Temple and Schur bounds for Ni₂Fe₂ as a cubane

Sites 1, 2 are Ni²⁺ (s = 1); sites 3, 4 are Fe³⁺ (s = 5/2). H = Σ J Sᵢ·Sⱼ over 6 bonds (model values, cm⁻¹):
J = 30 on 1–3, 2–4
J = 20 on 2–3
J = 16 on 1–4
J = 10 on 3–4
J = −3 on 1–2
Bound E(S), the lowest energy of total spin S, and find the ground state's spin.

Bounds are rounded outwards (lower ones down, upper ones up), and the squared elements w and the terms of Schur's sum are rounded up. Errors and differences come from the printed numbers.

With S(…) summing spins, H is H₀ = 30 S₁·S₃ + 30 S₂·S₄ + 10 S(1,3)·S(2,4) plus V = −13 S₁·S₂ + 6 S₁·S₄ + 10 S₂·S₃. If S(1,3) and S(2,4) have spins a and b, H₀ has Kambe's levels ε = 10 a(a+1) + 10 b(b+1) + 5 S(S+1) − 322.5. Piece by piece,
  −13 S₁·S₂ ≥ −13×1×1 = −13
  6 S₁·S₄ ≥ −6×1×(5/2 + 1) = −21
  10 S₂·S₃ ≥ −10×1×(5/2 + 1) = −35
So V ≥ −13 − 21 − 35 = −69.

By Weyl, a sector's nth level is at least its nth ε − 69; ρ is this bound for n = 2. Its first Kambe state has ⟨H⟩ = η ≥ E, where each bond of V adds J × projection factors × the dot product of the groups it joins. V's squared elements w to other states follow from 6j symbols, and only nonzero ones are listed. Temple gives E ≥ η − Σw/(ρ − η) if η < ρ. The Schur complement gives E ≥ L if L < ρ and Σ w/(ε − 69 − L) ≤ η − L.

S = 3, 9 multiplets: (a, b) = (3/2, 3/2) at ε = −187.5, (3/2, 5/2) at −137.5, (5/2, 3/2) at −137.5, (5/2, 5/2) at −87.5, …
  η = −187.5 − 13×(−2/5)×(−2/5)×(9/4) + 6×(−2/5)×(7/5)×(9/4) + 10×(−2/5)×(7/5)×(9/4) = −212.34, and ρ = −206.5.
  To (3/2, 5/2) at −137.5: w = (−2×13 − 2×6 − 7×10)²×56/625 < 1046
  To (5/2, 3/2) at −137.5: w = (−2×13 − 7×6 − 2×10)²×56/625 < 693.9
  To (5/2, 5/2) at −87.5: w = (−13 − 6 − 10)²×196/625 < 263.8
  Temple: E ≥ −212.34 − 2003.7/5.84 ≥ −555.5, worse than Weyl's −256.5.
  Schur: L = −252.8 works, as 1046/46.3 + 693.9/46.3 + 263.8/96.3 ≤ 22.6 + 14.99 + 2.74 = 40.33 ≤ 40.46.

S = 2, 9 multiplets: (a, b) = (3/2, 3/2) at ε = −217.5, (3/2, 5/2) at −167.5, (5/2, 3/2) at −167.5, (5/2, 5/2) at −117.5, …
  η = −217.5 − 13×(−2/5)×(−2/5)×(−3/4) + 6×(−2/5)×(7/5)×(−3/4) + 10×(−2/5)×(7/5)×(−3/4) = −209.22, and ρ = −236.5.
  To (3/2, 5/2) at −167.5: w = (−2×13 − 2×6 − 7×10)²×49/625 < 914.5
  To (5/2, 3/2) at −167.5: w = (−2×13 − 7×6 − 2×10)²×49/625 < 607.2
  To (5/2, 5/2) at −117.5: w = (−13 − 6 − 10)²×1372/1875 < 615.4
  Temple fails, as η ≥ ρ.
  Schur: L = −267 works, as 914.5/30.5 + 607.2/30.5 + 615.4/80.5 ≤ 29.99 + 19.91 + 7.65 = 57.55 ≤ 57.78.

S = 1, 7 multiplets: (a, b) = (3/2, 3/2) at ε = −237.5, (3/2, 5/2) at −187.5, (5/2, 3/2) at −187.5, (5/2, 5/2) at −137.5, …
  η = −237.5 − 13×(−2/5)×(−2/5)×(−11/4) + 6×(−2/5)×(7/5)×(−11/4) + 10×(−2/5)×(7/5)×(−11/4) = −207.14, and ρ = −256.5.
  To (3/2, 5/2) at −187.5: w = (−2×13 − 2×6 − 7×10)²×21/625 < 392
  To (5/2, 3/2) at −187.5: w = (−2×13 − 7×6 − 2×10)²×21/625 < 260.2
  To (5/2, 5/2) at −137.5: w = (−13 − 6 − 10)²×686/625 < 923.1
  Temple fails, as η ≥ ρ.
  Schur: L = −270 works, as 392/13.5 + 260.2/13.5 + 923.1/63.5 ≤ 29.04 + 19.28 + 14.54 = 62.86 ≤ 62.86.

S = 0, 3 multiplets: (a, b) = (3/2, 3/2) at ε = −247.5, (5/2, 5/2) at −147.5, (7/2, 7/2) at −7.5.
  η = −247.5 − 13×(−2/5)×(−2/5)×(−15/4) + 6×(−2/5)×(7/5)×(−15/4) + 10×(−2/5)×(7/5)×(−15/4) = −206.1, and ρ = −216.5.
  To (5/2, 5/2) at −147.5: w = (−13 − 6 − 10)²×98/75 < 1099
  Temple fails, as η ≥ ρ.
  Schur: L = −244.9 works, as 1099/28.4 ≤ 38.7 ≤ 38.8.

Diagonalization certifies −232.2740 ≤ E(3) ≤ −232.2739. Errors from that upper end, relative to η − E ≈ −212.34 + 232.2739 = 19.9339, with Schur and Ritz keeping the lowest Kambe states exactly:
  Weyl: ≥ −256.5 (122%)
  Temple: ≥ −555.5 (1621%)
  1 state: ≥ −252.8 (103%), ≤ −212.34 (100%)
  3 states: ≥ −235.2 (15%), ≤ −228.5 (19%)
  6 states: ≥ −232.44 (0.83%), ≤ −231.87 (2.0%)
  8 states: ≥ −232.2792 (0.027%), ≤ −232.250 (0.12%)
Second-order perturbation theory, −212.34 − 1046/50 − 693.9/50 − 263.8/100 ≈ −249.8, is too low by 88% of η − E.

For other spins Weyl gives E(4) ≥ −166.5 from (3/2, 5/2), E(5) ≥ −66.5 from (5/2, 5/2), E(6) ≥ 63.5 from (5/2, 7/2), and no less for the rest. That leaves S = 0, 1, 2 and 3 open. With every sector diagonalized, E(2) ≤ −238.38 and any other spin has E ≥ −235.18, so 2 is lowest, by at least 3.2 cm⁻¹.